Two strictly correlated electrons in a triple dot

In the continuous plane, the density ρ is a sum of normalized Gaussians ∝ exp(−a|r − R|²) with centres R on the z axis: weight 0.7 with a = 1 at z = 0, weight 0.6 with a = 2 at z = 2 and weight 0.7 with a = 1 at z = 4. At distance d the two electrons repel with 1/d. V is the least mean repulsion of any plan, a joint distribution of their positions with density ρ.

Bounds on V are rounded outwards (lower ones down, upper ones up). Percentages come from the printed numbers.

Let s be the distance from the z axis. Each electron has ⟨z⟩ = 2, a variance of 3.23 in z, and ⟨s²⟩ = 0.425. The mean d² is at most 4(3.23 + 0.425), which would need a fixed centre of mass. As 1/d is falling and convex in d², V ≥ 0.261, which misses by 14% of V (in percentages, the best upper bound below stands for V). Independent electrons would repel by 0.770 (uncertified).

Putting them on opposite sides of the axis keeps ρ and maximizes d² = (z − z′)² + (s + s′)², which leaves a transport problem in the half-plane of (z, s). On a mesh, a plan that pairs cells gives an upper bound. A bilinear Kantorovich potential with u(r) + u(r′) ≤ 1/d everywhere gives V ≥ ∫ρu. Both allow for the curvature of 1/d, at most 2/d³, inside the cells, and for the density beyond the mesh.
cells | V ≥ | V ≤ | gap/V | time
18×6 | 0.2812 | 0.3056 | 8.1% | 0.2 s
30×10 | 0.2980 | 0.3034 | 1.8% | 0.5 s
48×16 | 0.30112 | 0.30265 | 0.51% | 5 s
72×24 | 0.30180 | 0.30241 | 0.20% | 49 s
108×36 | 0.302040 | 0.302309 | 0.089% | 520 s

Moving the dots, with their shapes fixed (72×24 cells):
centres | V ≥ | V ≤
0, 0.5, 1 | 0.5704 | 0.5727
0, 1, 2 | 0.4653 | 0.4668
0, 3, 6 | 0.2184 | 0.2188

The rest is uncertified, from the finest mesh. For an electron at a given z, the table has the density per unit length, the mean number to its left, its partner's mean position and distance, u on and off the axis, and half the Hartree potential on the axis, which an independent partner would give. Only the potentials' slopes are comparable.
z | per length | number to the left | partner's z | distance | u, s = 0 | u, s = 0.5 | ½v_H
−1 | 0.15 | 0.06 | 2.2 | 3.3 | 0.032 | 0.027 | 0.57
−0.5 | 0.31 | 0.17 | 2.5 | 3.2 | 0.080 | 0.074 | 0.75
0 | 0.40 | 0.35 | 3.2 | 3.4 | 0.123 | 0.118 | 0.87
0.5 | 0.31 | 0.53 | 3.7 | 3.4 | 0.162 | 0.156 | 0.87
1 | 0.21 | 0.66 | 4.0 | 3.3 | 0.204 | 0.197 | 0.87
1.5 | 0.33 | 0.78 | 4.3 | 3.1 | 0.252 | 0.241 | 1.01
2 | 0.49 | 1.00 | 1.8 | 3.6 | 0.296 | 0.282 | 1.13
2.5 | 0.33 | 1.22 | −0.3 | 3.1 | 0.252 | 0.241 | 1.01
3 | 0.21 | 1.34 | 0.02 | 3.3 | 0.204 | 0.196 | 0.87
3.5 | 0.31 | 1.47 | 0.3 | 3.4 | 0.162 | 0.156 | 0.87
4 | 0.40 | 1.65 | 0.8 | 3.4 | 0.123 | 0.118 | 0.87
4.5 | 0.31 | 1.83 | 1.5 | 3.2 | 0.080 | 0.074 | 0.75
5 | 0.15 | 1.94 | 1.8 | 3.3 | 0.032 | 0.027 | 0.57

The plan has a correlation coefficient of −0.48 along the axis and −0.83 across it. Its mean d² is 11.07, against the limit of 14.6, and d has mean 3.321 and spread 0.20. With 1.34 electrons below z = 3, both lie on one side of it with probability 0.34; the least possible is 0.34, and independence gives 0.56.